Eight impenetrable particles of unequal masses

Point particles of masses 1, 3, 3, 3, 4, 4, 3 and 1 keep that order in a hard box of length 1. H = −Σ(1/mᵢ)∂ᵢ², and ψ vanishes at every contact, so this is a billiard in an 8-simplex. Bound its ground energy E, in units of π².

Bounds are rounded outwards (lower ones down, upper ones up). Percentages come from the printed bounds.

Equal masses m are free fermions with E = 204/m, and adding mass lowers E, so 51 ≤ E ≤ 204.

Let s₀, …, s₈ be the gaps. Their product φ is positive, and its local energy Hφ/φ, whose minimum is a lower bound (Barta), is 2/(s₀s₁) + 2/(3s₁s₂) + 2/(3s₂s₃) + 2/(3s₃s₄) + 1/(2s₄s₅) + 1/(2s₅s₆) + 2/(3s₆s₇) + 2/(s₇s₈). Apply AM–GM with the weights (8, 3, 4, 4, 3, 4, 3, 8)/37. The resulting monomial is least at s = (8, 11, 7, 8, 7, 7, 7, 11, 8)/74, so π²E ≥ 8×37³/(7²⁸·8⁴⁰·9⁶·11²²·12¹¹·16⁴)^(1/37), or E ≥ 59.23.

Dropping the kinetic energy of every (k + 1)-th particle turns it into a wall that may stand anywhere. A block between walls costs e/length², and by Hölder the blocks together cost at least (Σ∛e)³. Unequal blocks are triangles and tetrahedra, certified by finite elements. Their e and all cube roots are rounded down.

k | frozen particles | blocks' masses and e | cost
1 | 1, 3, 5, 7 | (3) 1/3; (3) 1/3; (4) 1/4; (1) 1 | (0.693 + 0.693 + 0.629 + 1)³ ≥ 27.40
1 | 2, 4, 6, 8 | (1) 1; (3) 1/3; (4) 1/4; (3) 1/3 | (1 + 0.693 + 0.629 + 0.693)³ ≥ 27.40
2 | 1, 4, 7 | (3, 3) 5/3; (4, 4) 5/4; (1) 1 | (1.185 + 1.077 + 1)³ ≥ 34.70
2 | 2, 5, 8 | (1) 1; (3, 3) 5/3; (4, 3) 1.450 | (1 + 1.185 + 1.131)³ ≥ 36.46
2 | 3, 6 | (1, 3) 3.111; (3, 4) 1.450; (3, 1) 3.111 | (1.459 + 1.131 + 1.459)³ ≥ 66.38
3 | 1, 5 | (3, 3, 3) 14/3; (4, 3, 1) 6.752 | (1.671 + 1.890)³ ≥ 45.15
3 | 2, 6 | (1) 1; (3, 3, 4) 4.237; (3, 1) 3.111 | (1 + 1.618 + 1.459)³ ≥ 67.76
3 | 3, 7 | (1, 3) 3.111; (3, 4, 4) 3.888; (1) 1 | (1.459 + 1.572 + 1)³ ≥ 65.49
3 | 4, 8 | (1, 3, 3) 7.330; (4, 4, 3) 3.888 | (1.942 + 1.572)³ ≥ 43.39

Each particle moves in k of its k + 1 rows, so E ≥ 27.40 + 27.40 ≥ 54.80, E ≥ (34.70 + 36.46 + 66.38)/2 ≥ 68.77 and E ≥ (45.15 + 67.76 + 65.49 + 43.39)/3 ≥ 73.93. From above, try Πsᵃ, with a power a for each gap.

gap | adjacent Σ1/m | a | Σ(1/m)/(2a − 1) | mean s
s₀ | 1 | 3/2 | 1/2 | 4/34.5 = 0.116
s₁ | 1 + 1/3 = 4/3 | 7/4 | 8/15 | 4.5/34.5 = 0.130
s₂ | 1/3 + 1/3 = 2/3 | 5/4 | 4/9 | 3.5/34.5 = 0.101
s₃ | 1/3 + 1/3 = 2/3 | 5/4 | 4/9 | 3.5/34.5 = 0.101
s₄ | 1/3 + 1/4 = 7/12 | 5/4 | 7/18 | 3.5/34.5 = 0.101
s₅ | 1/4 + 1/4 = 1/2 | 5/4 | 1/3 | 3.5/34.5 = 0.101
s₆ | 1/4 + 1/3 = 7/12 | 5/4 | 7/18 | 3.5/34.5 = 0.101
s₇ | 1/3 + 1 = 4/3 | 7/4 | 8/15 | 4.5/34.5 = 0.130
s₈ | 1 | 3/2 | 1/2 | 4/34.5 = 0.116

With Σ(2a + 1) = 34.5 and the fourth column's sum, Dirichlet's integral gives π²E ≤ 33.5×32.5×(61/15)/4. A polynomial factor improves on it:

degree | terms | E ≤ | excess over 73.93 | time
0 | 1 | 112.2 | 52% | 4 ms
1 | 9 | 111.8 | 51% | 4 ms
2 | 45 | 101.8 | 38% | 6 ms
3 | 165 | 99.91 | 35% | 30 ms

So 73.93 ≤ E ≤ 99.91, where the lower bound is that of k = 3. The last trial state has the mean gaps (0.117, 0.131, 0.105, 0.105, 0.100, 0.095, 0.100, 0.130, 0.117).